Intermediate Hamiltonians for a donor with a Gaussian central cell

In the continuum in three dimensions, H = −½∇² + V(r) in atomic units, with V(r) = −1/r − 8e^(−0.25r²). Bound the lowest level E with ℓ = 0 and with ℓ = 1, by splitting off a solvable Coulomb Hamiltonian H₀ and projecting the rest on N functions. Errors, in brackets, are relative to the binding energy.

Bounds are rounded outwards (lower ones down, upper ones up), and the Sturmians' κ and Z in the safe direction. Errors come from the printed numbers.

Write H = H₀ + W with W > 0. By Cauchy–Schwarz, W ≥ Σ|i⟩(B⁻¹)ᵢⱼ⟨j| for any N functions, where Bᵢⱼ = ⟨i|1/W|j⟩. Bazley takes H₀'s lowest eigenstates, so the levels are bounded below by those of an N×N matrix, but capped at the first level of H₀ that is left out. Ritz's upper bound uses ⟨i|W|j⟩ in place of B⁻¹. Integrals and eigenvalues are enclosed in interval arithmetic, and errors are measured from the middle of a validated node count's interval. The tables give that matrix's lowest eigenvalue, the cap, and the resulting bounds.

For ℓ = 0, −6.91584615 < E < −6.91584614, and the next level is between −3.383 and −3.382. The base potential −8.3/r leaves W = 7.3/r − 8e^(−0.25r²). H₀'s levels begin −34.445, −8.61125 and −6889/1800, and its first two reduced radial functions are r e^(−83r/10) and (1 − 83r/20)r e^(−83r/20). In the first, ⟨1/W⟩ ≈ 0.0344936, whose inverse 28.9909 replaces ⟨W⟩ ≈ 52.6759. For N = 2, with normalized functions, B ≈ [[0.0344936, −0.0253848], [−0.0253848, 0.548984]] and B⁻¹ ≈ [[30.0122, 1.38775], [1.38775, 1.88572]].
N | matrix's lowest | cap | lower | Ritz | lower, next level
1 | −5.454 | −8.61125 | −8.62 (25%) | 18.3 (365%) | −8.62 (155%)
2 | −7.379 | −6889/1800 | −7.38 (6.7%) | −6.74 (2.5%) | −3.83 (13%)
3 | −7.267 | −2.1528125 | −7.27 (5.1%) | −6.78 (2.0%) | −3.81 (13%)
4 | −7.2401 | −1.3778 | −7.25 (4.8%) | −6.79 (1.8%) | −3.70 (9.4%)
6 | −7.225 | −6889/9800 | −7.23 (4.5%) | −6.80 (1.7%) | −3.65 (7.9%)
The cap sets the lower bound on E at N = 1.

The deeper base −26/r, tuned for N = 6, has the levels −338, −84.5 and −338/9. In its lowest state, ⟨1/W⟩ ≈ 0.00236614, whose inverse 422.629 replaces ⟨W⟩ ≈ 642.009. For N = 2, with normalized functions, B ≈ [[0.00236614, −0.000919038], [−0.000919038, 0.0100869]] and B⁻¹ ≈ [[438.134, 39.9193], [39.9193, 102.776]].
N | matrix's lowest | cap | lower | Ritz | lower, next level
1 | 84.63 | −84.5 | −84.5 (1120%) | 305 (4510%) | −84.5 (2400%)
2 | 2.032 | −338/9 | −37.6 (444%) | 7.6 (210%) | −37.6 (1010%)
3 | −5.956 | −169/8 | −21.2 (207%) | −5.11 (26%) | −21.2 (527%)
4 | −6.9461 | −13.52 | −13.52 (95%) | −6.80 (1.7%) | −13.6 (302%)
6 | −6.9765 | −338/49 | −6.977 (0.88%) | −6.879 (0.53%) | −6.90 (104%)
The cap sets the lower bound on E at N = 1, 2, 3 and 4.

Bound Coulomb states are not complete, but the Sturmians Sₙ, which are r e^(−κr) times Laguerre polynomials orthonormal in the weight 1/r, are. With a base −Z/r, they make H₀ + ½κ² diagonal, with entries κ(n + 1) − Z for n = 0, 1, …. Projecting W on Sₙ/r then proves E ≥ −½κ² if that diagonal plus B⁻¹ is positive, and no omitted entry is negative. Any Z ≥ 7.9 keeps W positive, and Z is taken about as large as the omitted entries allow. The Ritz column uses its own κ, at which −½κ² is its result. For N = 1, κ = 4.15 and Z = 8.3 give the entries −4.15 and 0, and B⁻¹ ≈ 5.01262 lifts the first to 0.86. For N = 2, κ = 3.7208 and Z = 11.1 give the entries −7.3792, −3.6584 and 0.0624. Then B ≈ [[0.1283305, −0.02682624], [−0.02682624, 0.1731374]], and the sum [[0.674016, 1.24778], [1.24778, 2.31069]] has determinant 0.00049.
N | κ | Z | lower | Sturmian Ritz | time
1 | 4.15 | 8.3 | −8.62 (25%) | −5.37 (22%) | 70 ms
2 | 3.7208 | 11.1 | −6.9222 (0.092%) | −6.77 (2.1%) | 0.2 s
3 | 3.71936 | 14.8 | −6.91682 (0.014%) | −6.9127 (0.045%) | 0.3 s
4 | 3.719138 | 18 | −6.91600 (0.0022%) | −6.9137 (0.031%) | 0.5 s
6 | 3.71909874 | 26 | −6.9158478 (0.000024%) | −6.915812 (0.00049%) | 0.8 s
From below, two Sturmians beat the best result with six bound states.

For ℓ = 1, −4.56501478 < E < −4.56501476, and the next level is between −1.805 and −1.804. With the base −8.3/r, H₀'s levels begin −8.61125, −6889/1800 and −2.1528125, and its first two reduced radial functions are r²e^(−83r/20) and (1 − 83r/60)r²e^(−83r/30). In the first, ⟨1/W⟩ ≈ 0.358671, whose inverse 2.78807 replaces ⟨W⟩ ≈ 7.93857. For N = 2, with normalized functions, B ≈ [[0.3586709, −0.4310612], [−0.4310612, 1.849899]] and B⁻¹ ≈ [[3.87258, 0.902385], [0.902385, 0.750843]].
N | matrix's lowest | cap | lower | Ritz | lower, next level
1 | −5.823 | −6889/1800 | −5.83 (28%) | −0.67 (85%) | −3.83 (112%)
2 | −5.134 | −2.1528125 | −5.14 (13%) | −4.34 (4.9%) | −2.69 (49%)
3 | −4.926 | −1.3778 | −4.93 (8.0%) | −4.45 (2.5%) | −2.67 (48%)
4 | −4.850 | −6889/7200 | −4.85 (6.2%) | −4.482 (1.8%) | −2.64 (46%)
6 | −4.793 | −0.538203 | −4.80 (5.1%) | −4.502 (1.4%) | −2.60 (44%)

The deeper base −24/r, tuned for N = 6, has the levels −72, −32 and −18. In its lowest state, ⟨1/W⟩ ≈ 0.00991141, whose inverse 100.894 replaces ⟨W⟩ ≈ 130.103. For N = 2, with normalized functions, B ≈ [[0.00991141, −0.00395661], [−0.00395661, 0.0279134]] and B⁻¹ ≈ [[106.945, 15.1591], [15.1591, 37.9738]].
N | matrix's lowest | cap | lower | Ritz | lower, next level
1 | 28.89 | −32 | −32.0 (601%) | 58.2 (1370%) | −32.0 (1670%)
2 | −0.508 | −18 | −18.0 (294%) | 1.66 (136%) | −18.0 (898%)
3 | −4.281 | −11.52 | −11.52 (152%) | −4.03 (12%) | −11.52 (538%)
4 | −4.565254 | −8 | −8.00 (75%) | −4.56432 (0.015%) | −8.00 (343%)
6 | −4.565281 | −4.5 | −4.56529 (0.0060%) | −4.56459 (0.0093%) | −4.50 (149%)
The cap sets the lower bound on E at N = 1, 2, 3 and 4.

With Sturmians, the entries are κ(n + 2) − Z. For N = 1, κ = 3.038 and Z = 9.11 give the entries −3.034 and 0.004, and B⁻¹ ≈ 3.03508 lifts the first to 0.0011. For N = 2, κ = 3.0255 and Z = 12.1 give the entries −6.049, −3.0235 and 0.002. Then B ≈ [[0.1570307, −0.03549462], [−0.03549462, 0.1785917]], and the sum [[0.618723, 1.32519], [1.32519, 2.83924]] has determinant 0.00057.
N | κ | Z | lower | Sturmian Ritz | time
1 | 3.038 | 9.11 | −4.615 (1.1%) | −3.89 (15%) | 0.1 s
2 | 3.0255 | 12.1 | −4.577 (0.26%) | −4.542 (0.50%) | 0.3 s
3 | 3.02189 | 15.1 | −4.56591 (0.020%) | −4.543 (0.48%) | 0.4 s
4 | 3.021658 | 18.1 | −4.56521 (0.0043%) | −4.5630 (0.044%) | 0.5 s
6 | 3.0215963 | 24 | −4.5650222 (0.00016%) | −4.56476 (0.0056%) | 1.1 s
From below, four Sturmians beat the best result with six bound states.